Density-matrix conditions for a C₁₁H₁₁ cation with one square in the Hubbard model

The neutral parent is C₁₁H₁₁, with the SMILES [CH2]C=CC1=CC(C=C([CH2])[CH2])=C1. Its 11 carbons, numbered in that order, have one π orbital each, and the 11 bonds are 1–2–…–9, 4–11, 6–11 and 8–10. The Hamiltonian is H = −t Σ hᵢⱼ + U Σ nᵢ↑nᵢ↓, where hᵢⱼ = Σσ (c†ᵢσ cⱼσ + h.c.) hops along a bond. Here t = 1 and U = 1, so energies are in units of t.

We bound E₀, the lowest energy of this finite lattice model with 10 π electrons and any spin, by minimizing ⟨H⟩ under conditions that every two-electron density matrix obeys. The dual solutions are verified in interval arithmetic.

Bounds are rounded outwards (lower ones down, upper ones up). Gaps, gains and their percentages come from the printed numbers.

The Hückel levels are ±2.315, ±1.780, ±1.414, ±0.686 and 0 (three times), so 10 free electrons leave an open shell, with two in the three orbitals at 0. The best determinant found, which breaks spin symmetry with |n↑ − n↓| up to 0.58, gives E₀ ≤ −10.3775 and a Lanczos vector of spin 0 over 213,444 determinants gives E₀ ≤ −10.5400, a correlation energy of 0.1625.

Averaged over spin rotations and the four permutations of the atoms that preserve H, the one- and two-electron density matrices have 2023 distinct entries, which fix ⟨H⟩ and are tied by ⟨Σnᵢ⟩ = 10 and ⟨c†c(Σnᵢ − 10)⟩ = 0. Condition D asks for ⟨A†A⟩ ≥ 0 for every combination A of products cc, which gives blocks of 66 singlet and 55 triplet pairs. Alone, it lets all 45 electron pairs take the ground state of two electrons with the one-body terms divided by 9. That energy is at least −0.4695 for a singlet and −0.4551 for a triplet, so E₀ ≥ 45×(−0.4695) = −21.1275. This puts 8.83 electrons in one orbital.

Q does the same for c†c†, and G for c†c less a constant, with 121 charge and 121 spin operators. T1 and T2 ask for ⟨A†A + AA†⟩ ≥ 0 with A made of ccc or of c†cc, in which three-electron terms cancel. Here their terms lie on at most two atoms or on one of the 14 connected triples. Symmetry splits the blocks further.

conditions | largest block | seconds | E₀ ≥ | gap/correlation energy
DQ | 47 | 3.8 | −11.152 | 377%
DG | 83 | 10 | −10.648 | 66%
DQG | 83 | 11 | −10.6204 | 49%
DQG + T1 | 91 | 13 | −10.6062 | 41%
DQG + T2 terms within a bond | 83 | 12 | −10.6204 | 49%
DQG + T2 terms on any two atoms | 231 | 18 | −10.6097 | 43%
DQG + T1 + T2 | 282 | 30 | −10.5889 | 30%

The optima found violate the missing conditions by these lowest eigenvalues, for A with a unit vector of coefficients over distinct products of spin orbitals.

optimum | Q (singlet, triplet) | G (charge, spin) | T1 (spin ½, 3/2) | T2 (spin ½, 3/2)
D | −3.8, −3.8 | −9.6, −35 | −3.3, −2.4 | −19, −18
DQ | imposed | −0.20, −0.15 | −0.038, −0.015 | −0.20, −0.16
DG | −0.024, −0.0069 | imposed | −0.013, −0.0042 | −0.014, −0.0060
DQG | imposed | imposed | −0.0041, −0.00096 | −0.0055, −0.0053
DQG + T1 | imposed | imposed | imposed | −0.0040, −0.0040

A most violated T2 operator at the DQG optimum has 26%, 72% and 2% of its weight on one, two and three atoms. Of the 0.0315 that T1 and T2 gain together, T1 alone brings 45% and T2 within bonds 0%. Taking one block out of DQG lowers its unrounded bound by 0.148 for G's spin block, 0.089 for D's singlets, 0.018 for G's charge block, 0.016 for Q's singlets, 0.005 for Q's triplets and 0.004 for D's triplets. Some of the uncertified optimal moments compare with the symmetry-averaged trial state's as follows.

moment | DQ | DQG | all five | trial state
⟨n₁⟩ | 0.864 | 0.829 | 0.831 | 0.815
⟨n₂⟩ | 0.955 | 0.961 | 0.961 | 0.961
⟨n₃⟩ | 0.840 | 0.809 | 0.812 | 0.789
⟨n₄⟩ | 0.955 | 0.957 | 0.957 | 0.963
⟨n₅⟩ | 0.899 | 0.925 | 0.924 | 0.936
⟨n₁↑n₁↓⟩ | 0.059 | 0.111 | 0.116 | 0.117
⟨n₂↑n₂↓⟩ | 0.110 | 0.189 | 0.193 | 0.195
⟨n₃↑n₃↓⟩ | 0.055 | 0.117 | 0.126 | 0.126
⟨n₄↑n₄↓⟩ | 0.116 | 0.186 | 0.194 | 0.205
⟨n₅↑n₅↓⟩ | 0.047 | 0.109 | 0.114 | 0.128
⟨h₁₂⟩ | 1.584 | 1.581 | 1.587 | 1.602
⟨h₂₃⟩ | 1.049 | 1.089 | 1.085 | 1.078
⟨h₃₄⟩ | 1.213 | 1.224 | 1.239 | 1.247
⟨h₄₅⟩ | 0.904 | 0.918 | 0.917 | 0.919
⟨h₅₆⟩ | 0.867 | 0.885 | 0.887 | 0.889
⟨S₁·S₂⟩ | −0.564 | −0.313 | −0.308 | −0.306
⟨S₂·S₃⟩ | −0.258 | −0.146 | −0.136 | −0.129
⟨S₃·S₄⟩ | −0.342 | −0.182 | −0.183 | −0.175
⟨S₄·S₅⟩ | −0.221 | −0.110 | −0.108 | −0.098
natural occupation 4 | 1.967 | 1.945 | 1.949 | 1.959
natural occupation 5 | 0.886 | 0.959 | 0.958 | 1.000
natural occupation 6 | 0.882 | 0.946 | 0.945 | 1.000
natural occupation 7 | 0.232 | 0.132 | 0.138 | 0.041

As U varies, the first three rungs give these lower bounds.

U | best determinant | trial spin | E₀ ≤ | DQ | DG | DQG | last gap/correlation energy
−4 | −24.653 | 0 | −25.834 | −180.911 | −26.417 | −26.304 | 40%
1 | −10.3775 | 0 | −10.5400 | −11.152 | −10.648 | −10.6204 | 49%
2 | −8.497 | 0 | −9.056 | −10.513 | −9.388 | −9.325 | 48%
4 | −5.821 | 0 | −6.992 | −9.808 | −7.866 | −7.702 | 61%
8 | −3.756 | 0 | −4.990 | −9.176 | −6.671 | −6.343 | 110%
16 | −2.886 | 0 | −3.661 | −8.720 | −6.050 | −5.565 | 246%